26 particles with the Riesz repulsion 1/r⁹ in a periodic 3D cell

26 identical classical particles lie in a periodic cell of volume 26, which is a 2 : 2 : 1 box. They and their images interact by v(r) = 1/r⁹. Enclose e₀, the least value of the energy per particle e.

Bounds are rounded outwards (lower ones down, upper ones up). Gaps come from the printed bounds.

The edges are 3.733, 3.733, 1.866, and the wave exp(2πik·x) with indices (n₁ n₂ n₃) has k² = q/13.932, where q = n₁² + n₂² + 4n₃². Take Ewald's split v = s + w with s = ∫ exp(−τr²) τ^(7/2) dτ/Γ(9/2) over τ > π, and let a hat denote the Fourier transform. Then e = b + ½ Σ s(r) + ½ Σ m ŵ(k). The first sum is over a particle's partners and images, averaged over particles, and the second over k ≠ 0, with m = |Σ exp(2πik·x)|²/676. The constant is b = [ŵ(0) − w(0)]/2 = 0.825. Both sums are nonnegative, so e₀ ≥ 0.82.

A Bravais lattice fits if its reciprocal basis has integer indices with determinant ±26. The best found are:
basis | q | first three r (partners) | ½ Σ s | ½ Σ m ŵ | e, at most
(0 0 2) (3 2 −1) (2 −3 −1) | 16, 17, 17 | 1.035 (4), 1.186 (8), 1.464 (4) | 1.37 | 0.24 | 2.44
(3 0 1) (1 −1 −2) (2 3 −1) | 13, 18, 17 | 1.038 (2), 1.057 (2), 1.074 (2) | 1.448 | 0.257 | 2.53
(3 −2 0) (3 2 −1) (1 0 2) | 13, 17, 17 | 1.005 (2), 1.045 (2), 1.13 (2) | 1.55 | 0.26 | 2.64
(3 −1 −1) (1 −4 0) (1 0 2) | 14, 17, 17 | 0.987 (2), 1.048 (2), 1.142 (2) | 1.60 | 0.25 | 2.68
None of 304 numerical descents beats the first.

Following Delsarte and Yudin, move a function g(x) = Σ g_k cos(2πk·x)/26 from the first sum to the second. Both stay nonnegative if g lies below s summed over images and g_k ≥ −ŵ(k), and the bound rises by [g₀ − g(0)]/2. Linear programs find g, and Taylor bounds on boxes prove the inequality. Gaps are relative to the 1.62 between b and the upper bound. Unused waves have g_k = 0, so their ½ Σ m ŵ is dropped, which is listed for the best trial on the same scale. The relaxed (dual) optimum can give an unused wave an impossible m ≤ −0.002, and the first with k² < 5.5 is named.
q up to | waves | lower bound | gap | dropped | violated | seconds
5 | 30 | 1.10 | 83% | 15% | m(1 1 1) = −0.37 | 0.2
10 | 78 | 1.71 | 45% | 15% | m(2 2 1) = −0.32 | 0.5
17 | 156 | 1.98 | 28% | 0.57% | m(2 0 2) = −0.068 | 0.6
34 | 424 | 2.13 | 19% | under 0.1% | m(0 0 3) = −0.30 | 1.2
50 | 758 | 2.15 | 18% | under 0.1% | m(4 2 3) = −0.014 | 3.6
68 | 1180 | 2.15 | 18% | under 0.1% | m(8 1 1) = −0.011 | 3.5
So 2.15 ≤ e₀ ≤ 2.44.

Some waves of the best certificate, with m averaged over those related by symmetry (uncertified; 0 means zero within the solvers' tolerance):
indices | number | q | k | ŵ | ŵ + g_k | m, relaxed | m, trial
(1 0 0) | 4 | 1 | 0.268 | 3.57 | 9.58 | 0 | 0
(1 1 0) | 4 | 2 | 0.379 | 2.62 | 7.21 | 0 | 0
(0 0 1) | 2 | 4 | 0.536 | 1.45 | 4.04 | 0 | 0
(3 1 0) | 8 | 10 | 0.847 | 0.274 | 0.524 | 0 | 0
(2 2 1) | 8 | 12 | 0.928 | 0.160 | 0.15 | 0 | 0
(3 0 1) | 8 | 13 | 0.966 | 0.123 | 0.063 | 0 | 0
(3 2 0) | 8 | 13 | 0.966 | 0.123 | 0.080 | 0 | 0
(3 1 1) | 16 | 14 | 1.002 | 0.0948 | 0 | 0.0047 | 0
(0 0 2) | 2 | 16 | 1.072 | 0.0563 | 0 | 0.42 | 1
(4 0 0) | 4 | 16 | 1.072 | 0.0563 | 0 | 0.18 | 0
(1 0 2) | 8 | 17 | 1.105 | 0.0435 | 0.019 | 0 | 0
(3 2 1) | 16 | 17 | 1.105 | 0.0435 | 0 | 0.29 | 0.50
(4 1 0) | 8 | 17 | 1.105 | 0.0435 | 0 | 0.059 | 0
(1 1 2) | 8 | 18 | 1.137 | 0.0336 | 0 | 0.098 | 0
(3 3 0) | 4 | 18 | 1.137 | 0.0336 | 0 | 0.043 | 0
(2 0 2) | 8 | 20 | 1.198 | 0.0202 | 0.0079 | 0 | 0
(4 0 1) | 8 | 20 | 1.198 | 0.0202 | 0 | 0.17 | 0
(4 2 0) | 8 | 20 | 1.198 | 0.0202 | 0 | 0.082 | 0
(2 1 2) | 16 | 21 | 1.228 | 0.0156 | 0 | 0.070 | 0
(4 1 1) | 16 | 21 | 1.228 | 0.0156 | 0 | 0.12 | 0
(5 1 0) | 8 | 26 | 1.366 | 0.00444 | 0.014 | 0 | 0.50
Over all waves, and from unrounded values, the trial's ½ Σ (ŵ + g_k) m is 10% of the gap, with 10% from (5 1 0), and its pairs' s − g is the rest.

The infinite fcc crystal has e = 2.21. That lies within the enclosure, so no frustration is proved.